The ground-state spin of Mn₆ as an offset stack of two triangles

Sites 1, 3, 4, 6 are Mn⁴⁺ (s = 3/2); sites 2, 5 are Mn³⁺ (s = 2). H = Σ J Sᵢ·Sⱼ over 9 bonds (model values, cm⁻¹):
J = 60 on 1–2, 5–6
J = 40 on 1–3, 4–6
J = 20 on 2–3, 4–5
J = −10 on 2–4, 3–4, 3–5
Without diagonalizing, which total spin from 0 to 10 has the least energy E(S)? M is the total Sᶻ.

Bounds are rounded outwards (lower ones down, upper ones up). Differences and the percentage come from the printed bounds.

Lieb–Mattis fails on the loop 1–2–3–1, with its 3 antiferromagnetic bonds. A best collinear state turns 2, 3, 4, 5 down and frustrates 2–3, 4–5, for an energy −742.5 + 2×120 = −502.5 and |M| = 4.

S(A) sums the spins on the sites A, and a ⊗ b → c gives the sizes of two spins and of their sum. In a coupled state Sᵢ acts as gᵢS(A) (projection theorem), with g = 1 at first. Joining A to B adds the energy K times the product S(A)·S(B), where K = Σ J gᵢgⱼ over the bonds between them:
  Align S(2,3) to 7/2: g = 3/7 for s = 3/2 and 4/7 for s = 2, inner bonds 20×3 = 60.
  Align S(4,5) to 7/2: g = 3/7 for s = 3/2 and 4/7 for s = 2, inner bonds 20×3 = 60.
  S(4,5) with S₆, 7/2 ⊗ 3/2 → 2: product (6 − 15.75 − 3.75)/2 = −6.75, K = 40×(3/7) + 60×(4/7) = 360/7, energy −2430/7; g scales by (15.75 − 6.75)/6 = 3/2 and −1/2.
  S₁ with S(2,3), 3/2 ⊗ 7/2 → 2: product (6 − 3.75 − 15.75)/2 = −6.75, K = 60×(4/7) + 40×(3/7) = 360/7, energy −2430/7; g scales by (3.75 − 6.75)/6 = −1/2 and 3/2.
  S(1,2,3) with S(4,5,6), 2 ⊗ 2 → 4: product (20 − 6 − 6)/2 = 4, K = −2×10×(9/14)×(6/7) − 10×(9/14)×(9/14) = −1485/98, energy −2970/49.
So min E ≤ 2×60 − 2×2430/7 − 2970/49 = −31110/49, with S = 4. A matrix-product state certifies E(4) ≤ −649.69. Any sector with a lower bound above that is out.

Split H − 150M into solvable pieces, whose minima add up to a lower bound. M′ is a piece's own M:
  20 S₁·S₂ − 30M′ is least at 3/2 ⊗ 2 → 1/2: 20×(−4.5) − 30×(1/2) = −105; likewise S₅·S₆
  −10 S₂·S₄ is least at 2 ⊗ 3/2 → 7/2: 10×(−3) = −30; likewise S₃·S₅
  −10 S₃·S₄ is least at 3/2 ⊗ 3/2 → 3: 10×(−2.25) = −22.5
  20 S₁·S(2,3) − 60M′ is least at 3/2 ⊗ 7/2 → 2: 20×(−6.75) − 60×2 = −255; likewise S₆·S(4,5)
  10 S(1,2,3)² − 60M′ is least at spin 2: 10×6 − 60×2 = −60; likewise S(4,5,6)²
Bonds in several pieces get their full J: 3×20 = 60 on 1–2; 2×20 = 40 on 1–3 (and bonds equivalent by symmetry). The pieces' fields total 2×60 + 30 = 150 on 1, 2, 5, 6; 2×60 = 120 on 3, 4. The field missing on single spins costs at most 2×30×(3/2) = 90. Subtract the squares' s(s+1) terms, 270. The sum is −2×105 − 2×30 − 22.5 − 2×255 − 2×60 − 90 − 270 = −1282.5, so at M = S, E(S) ≥ −1282.5 + 150S. That reaches −649.69 at S ≈ 4.22, and excludes S ≥ 5.

A moment bound minimizes ⟨H⟩ requiring only ⟨O†O⟩ ≥ 0 for spin polynomials O of a given degree (at degree 3, scalars and vectors on connected sites), and that S² acts as S(S+1) in the moments used. Optimality adds two facts about a sector's lowest state: ⟨[H, Sᵢ·Sⱼ×Sₖ]⟩ = 0, and ⟨[O, [H, O]]⟩ ≥ 0 for O = Σ c Sᵢ·Sⱼ. Certified bounds on E(S) (costs are for S = 4), with a dash where one wasn't run:
S | multiplets | degree 1 (9 moments, <0.1 s) ≥ | degree 2 (75, <0.1 s) ≥ | + optimality (75, 0.1 s) ≥ | + degree 3 (309, 0.4 s) ≥ | trial ≤
0 | 40 | −619.25 | – | – | – | –
1 | 109 | −698.97 | −605.87 | – | – | –
2 | 151 | −745.73 | −633.44 | – | – | –
3 | 160 | −780.41 | −646.90 | −646.24 | −640.60 | −639.84
4 | 140 | −804.53 | −650.50 | −650.36 | −649.70 | −649.69
5 | 104 | −736.67 | −515.80 | −515.40 | −511.68 | −504.24
The spins not listed are already excluded.

Degree 1 removes S = 0; degree 2 removes S = 1, 2 and 3. E(4) is enclosed to 0.01 cm⁻¹ (0.0015% of 649.69). So the ground state has S = 4, as the collinear state suggests. The lowest level of another spin lies between −640.6 + 649.69 = 9.09 and −639.84 + 649.7 = 9.86 cm⁻¹ higher.

Uncertified mean ⟨Sᶻᵢ⟩ at M = S = 4 in the last relaxation (trial state in brackets): −1.04 (−1.04) on {1,6}, 1.63 (1.63) on {2,5}, 1.41 (1.41) on {3,4}.